Freezing one spin at a time: a lower bound for a C₁₀H₁₀ hydrocarbon with one heptagon in the Hubbard model

The molecule is C₁₀H₁₀, with the SMILES C=C1C=CC=CC(=C)C1=C. Its 10 carbons, numbered in that order, have one π orbital each, and the 10 bonds are 1–2–…–8, 9–10, 2–9 and 7–9. The Hamiltonian is H = −t Σ hᵢⱼ + U Σ nᵢ↑nᵢ↓, where hᵢⱼ = Σσ (c†ᵢσ cⱼσ + h.c.) hops along a bond. Here t = 1 and U = 2, so energies are in units of t.

We bound E₀, the lowest energy of this finite lattice model with 10 π electrons, from below using only 10×10 matrices.

Bounds are rounded outwards (lower ones down, upper ones up), unless marked “about”. Gaps and percentages come from the printed numbers.

The Hückel levels are −2.2470, −1.5321, −1.4812, −0.5550, −0.3473, 0.3111, 0.8019, 1, 1.8794 and 2.1701, so 10 free electrons close a shell below a gap of 0.6584. Minimizing the one-body part and the interaction separately gives about −12.33. From above, the best determinant found, which breaks spin symmetry with |n↑ − n↓| up to 0.53, gives −7.403 and a Lanczos vector of spin 0 over 63,504 determinants gives E₀ ≤ −8.190, a correlation energy of 0.787.

Every multiplet has a state with five electrons of each spin. Write H = H↑ + H↓, where H↑ has the up spins' one-body terms and half of the interaction. The down electrons don't move in H↑ (a Falicov–Kimball model), so its minimum is found by freezing them on five atoms, raising those by 1, and filling the lowest five levels. H↓ has the same minimum. There are 252 patterns, in 132 symmetry classes, and all were bounded in interval arithmetic in <0.01 s. These are the lowest eight and the highest two. A bond is cut if just one of its ends holds a frozen electron.

frozen on | equivalent patterns | bonds cut | moving electrons there | energy ≥
{1, 3, 5, 7, 9} | 2 | 9 | 1.41 | −4.2831
{1, 3, 5, 7, 10} | 2 | 9 | 1.42 | −4.2664
{2, 3, 5, 7, 10} | 2 | 9 | 1.43 | −4.2454
{1, 3, 5, 8, 9} | 2 | 9 | 1.44 | −4.2278
{2, 4, 5, 7, 10} | 1 | 9 | 1.46 | −4.2173
{1, 3, 6, 8, 9} | 1 | 9 | 1.47 | −4.1994
{1, 3, 6, 7, 9} | 2 | 7 | 1.60 | −4.1470
{2, 3, 6, 7, 10} | 1 | 7 | 1.60 | −4.1421
{1, 2, 6, 9, 10} | 2 | 4 | 2.12 | −3.8424
{1, 2, 4, 9, 10} | 2 | 4 | 2.11 | −3.8231

With {1, 3, 5, 7, 9} frozen, the filled levels are −1.728, −1.136, −1, −0.313 and −0.106, and the next is 1.000. No pattern cuts more than its nine bonds. Before rounding, the filled levels add up to the table's first energy, so E₀ ≥ 2×(−4.2831) = −8.5662. That closes 91% of the distance from −12.33 to the upper bound and leaves 48% of the correlation energy.

Nothing yet makes the frozen and the moving electrons share one density, as the two spins do at Sᶻ = 0 in any multiplet. Adding Σ wᵢ(nᵢ↑ − nᵢ↓) to H↑ and subtracting it from H↓ leaves H unchanged, and keeps the halves mirror images. A moving electron now pays wᵢ and a frozen one −wᵢ. The table gives mean densities per spin and atom for the pattern above, each rounded on its own, and tuned values of w, with w₁ = 0.

equivalent atoms | frozen | moving | trial state | w
1, 8 | 1/2 | 0.48 | 0.50 | 0
2, 7 | 1/2 | 0.50 | 0.50 | −0.02
3, 6 | 1/2 | 0.49 | 0.50 | −0.07
4, 5 | 1/2 | 0.49 | 0.50 | −0.07
9 | 1 | 0.33 | 0.50 | 0.08
10 | 0 | 0.74 | 0.50 | 0.08

lowest patterns now | bonds cut | filled levels' sum ≥ | Σw over the pattern | energy ≥
{1, 3, 5, 7, 9} | 9 | −4.3563 | −0.08 | −4.2763
{1, 3, 5, 7, 10} | 9 | −4.3513 | −0.08 | −4.2713
{1, 3, 5, 8, 9} | 9 | −4.3098 | −0.06 | −4.2498
{1, 3, 6, 8, 9} | 9 | −4.2846 | −0.06 | −4.2246
{2, 3, 5, 7, 10} | 9 | −4.3244 | −0.1 | −4.2244
{1, 3, 5, 9, 10} | 7 | −4.1926 | 0.02 | −4.2126

So E₀ ≥ 2×(−4.2763) = −8.5526, and the gap shrinks by 4%, to 46% of the correlation energy. For other U and electron numbers N the same steps give:

U | N | a lowest pattern at w = 0 | bonds cut | E₀ ≥ | with tuned w | E₀ ≤ (determinant)
−4 | 10 | {1, 3, 5, 7, 10} | 9 | −26.332 | −26.319 | −24.327
0.5 | 10 | {1, 3, 5, 7, 9} | 9 | −11.168 | −11.168 | −11.074
4 | 10 | {1, 3, 5, 7, 9} | 9 | −6.332 | −6.322 | −4.321
8 | 10 | {1, 3, 5, 7, 9} | 9 | −3.960 | −3.958 | −2.229
16 | 10 | {1, 3, 5, 7, 9} | 9 | −2.168 | −2.168 | −1.122
2 | 8 | {1, 3, 6, 8} | 6 | −9.709 | −9.313 | −8.546
2 | 12 | {2, 3, 4, 5, 7, 9} | 5 | −5.802 | −5.281 | −4.433